Temple's bound by hand for the lowest Pᵉ level of charges −2, −1, +7 with masses 2, 1, 20

Particles 1, 2 and 3 have charges −2, −1, +7 and masses 2, 1, 20, and move in continuous space. With ħ = 1,
H = p₁²/4 + p₂²/2 + p₃²/40 − 14/r₁ − 7/r₂ + 2/r₁₂,
where r₁ and r₂ are measured from particle 3 and p₃ = −p₁ − p₂.
The Pᵉ sector has L = 1 and even parity. It has no s orbitals, so its continuum starts at E∞ = −44.54545454…, the 2p energy of the pair (1, 3), whose reduced mass is about 1.818. Enclose its lowest level E₁ with a single exponential, relative to the binding energy B = E∞ − E₁.

Bounds are rounded outwards (lower ones down, upper ones up). Gaps and the final percentages come from the printed numbers.

Removing the recoil. Particle 3's kinetic energy and a share of particle 1's attraction form a hydrogenic problem, with no s wave in this sector, so p₃²/40 − 1.27/r₁ ≥ −20 × 1.27²/8. That leaves an atom with a fixed centre:
H ≥ H′ = p₁²/4 + p₂²/2 − 12.73/r₁ − 7/r₂ + 2/r₁₂ − 4.03225

The next level. Removing the positive term 2/r₁₂ lowers the first levels to −50.6704… (2p2p), −47.2676… (2p3p) and −46.0767… (2p4p). On 2p2p and 2p3p, r₁₂ has the matrix D ≈ [0.7453, −0.2455; −0.2455, 1.800], and by Cauchy–Schwarz 1/r₁₂ is at least the operator that is D⁻¹ on them and 0 elsewhere (Bazley's projection). Adding 2D⁻¹ to their energies gives [−47.8607, 0.3832; 0.3832, −46.1042], with eigenvalues −47.941 and −46.024. 2p4p and the higher states stay put, so, rounding down, E₂ ≥ −46.08. With no level in between, (H − E₁)(H + 46.08) ≥ 0, which is Temple's E₁ ≥ ⟨H⟩ − σ²/(−46.08 − ⟨H⟩) for a state with ⟨H⟩ < −46.08 and variance σ².

An uncorrelated function. Take φ = A exp(−12.7r₁ − 2.4r₂), with wⱼ = xⱼ + iyⱼ, A = w₁z₂ − z₁w₂ and θᵢ the angle at particle i:
Hφ/φ = −47.37875 − 0.03/r₁ − 1.96/r₂ + 2/r₁₂ − 1.524 cos θ₃.
Here ⟨1/r₁⟩ = 6.35, ⟨1/r₂⟩ = 1.2, ⟨1/r₁₂⟩ ≈ 1.16222 and ⟨cos θ₃⟩ = 0, so ⟨H⟩ ≈ −47.37875 − 0.19050 − 2.35200 + 2.32444 = −47.59681, which rounds up to −47.5968. Also ⟨1/r₁₂²⟩ ≈ 1.76322, ⟨1/r₁²⟩ = 16129/300, ⟨1/(r₁r₁₂)⟩ ≈ 7.45574, ⟨1/r₂²⟩ = 1.92, ⟨1/(r₂r₁₂)⟩ ≈ 1.79477, ⟨cos² θ₃⟩ = 0.2 and ⟨cos θ₃/r₁₂⟩ ≈ 0.0630082. The covariances of 1/r₁, 1/r₂, 1/r₁₂ and cos θ₃ are
[13.441, 0, 0.075643, 0; 0, 0.48000, 0.40011, 0; 0.075643, 0.40011, 0.41246, 0.063008; 0, 0, 0.063008, 0.20000].
Weighted by the coefficients in Hφ/φ, the diagonal gives 0.0121 + 1.8440 + 1.6498 + 0.4645 and the cross terms −3.5300, so σ² ≈ 0.4404. Subtracting 0.4404/1.5168 gives −47.888 ≤ E₁ ≤ −47.5968.

A correlated function. Take φ = A exp(−12.7r₁ − 2.4r₂ − 0.1r₁₂):
Hφ/φ = −47.38625 − 0.03/r₁ − 1.96/r₂ + 2.3/r₁₂ − 0.635 cos θ₁ − 0.24 cos θ₂ − 1.524 cos θ₃.
Here ⟨1/r₁⟩ ≈ 6.35913, ⟨1/r₂⟩ ≈ 1.24831, ⟨1/r₁₂⟩ ≈ 1.20940, ⟨cos θ₁⟩ ≈ 0.182582, ⟨cos θ₂⟩ ≈ 0.966164 and ⟨cos θ₃⟩ ≈ 0.00760759, so ⟨H⟩ ≈ −47.38625 − 0.19077 − 2.44669 + 2.78162 − 0.11594 − 0.23188 − 0.01159 = −47.6015. The covariances of 1/r₁, 1/r₂, 1/r₁₂, cos θ₁, cos θ₂ and cos θ₃ are
[13.46, 0.003380, 0.08111, −0.2237, 0.06760, −0.009321; 0.003380, 0.5175, 0.4292, 0.06760, −0.02909, −2.291e-4; 0.08111, 0.4292, 0.4459, −0.004914, −0.02600, 0.06760; −0.2237, 0.06760, −0.004914, 0.1947, −0.004095, −0.1864; 0.06760, −0.02909, −0.02600, −0.004095, 0.004233, −0.004582; −0.009321, −2.291e-4, 0.06760, −0.1864, −0.004582, 0.2002].
Weighted by the coefficients in Hφ/φ, the diagonal gives 0.012 + 1.988 + 2.359 + 0.079 + 0.0002 + 0.465 and the cross terms −4.546, so σ² ≈ 0.357. Subtracting 0.357/1.5215 gives −47.837 ≤ E₁ ≤ −47.6015.

For scale, a separate calculation with 91 Hylleraas terms gives −47.60737 ≤ E₁ ≤ −47.60718, whose upper end gives B ≈ 3.06. These are several choices of exp(−αr₁ − βr₂ + γr₁₂), some tuned on a coarse grid:
choice | α, β, γ | E₁ ≤ | σ² | E₁ ≥ | gap/B
hydrogenic | 12.7272…, 10/3, 0 | −47.231 | 2.86 | −49.72 | 0.81
tuned for ⟨H⟩ at γ = 0 | 12.7, 2.4, 0 | −47.5968 | 0.4404 | −47.888 | 0.095
tuned for Temple at γ = 0 | 12.7, 2.4, 0 | −47.5968 | 0.4404 | −47.888 | 0.095
tuned for ⟨H⟩ | 12.7, 2.4, −0.1 | −47.6015 | 0.357 | −47.837 | 0.077
tuned for Temple | 12.7, 2.4, −0.1 | −47.6015 | 0.357 | −47.837 | 0.077
exact cusps | 12.7272…, 10/3, 2/3 | −47.399 | 7.50 | −53.09 | 1.9

One more term, ψ = (1 + t f) A exp(−12.7r₁ − 2.4r₂ − 0.1r₁₂), with t chosen for the lower bound:
f | t | E₁ ≤ | σ² | E₁ ≥ | gap/B
r₁r₂ cos θ₃ | 0.042 | −47.601 | 0.3334 | −47.821 | 0.072
(r₁ − r₂)² | 0.014 | −47.602 | 0.343 | −47.828 | 0.074
r₂² | 0.24 | −47.536 | 0.363 | −47.786 | 0.082
The table leaves out f = r₁₂, r₁₂², r₁r₂, r₁, r₂ and (r₁₂ − r₂), each of which removes under 3% of the lower bound's error. For f = r₂², in Lehmann's form, E₁ ≥ −46.08 + ‖(H + 46.08)ψ‖²/⟨ψ|H + 46.08|ψ⟩ ≈ −46.08 − (2.672 + 5.765t + 4.312t²)/(1.522 + 3.745t + 1.780t²), which at t = 0.24 is at least −47.786.

Measured from −47.60718, that function's upper bound is 2.3% of B higher and its lower bound 5.8% lower, against 100.1% without repulsion. Bazley's small matrix itself gives E₁ ≥ −47.95, which is 11% lower.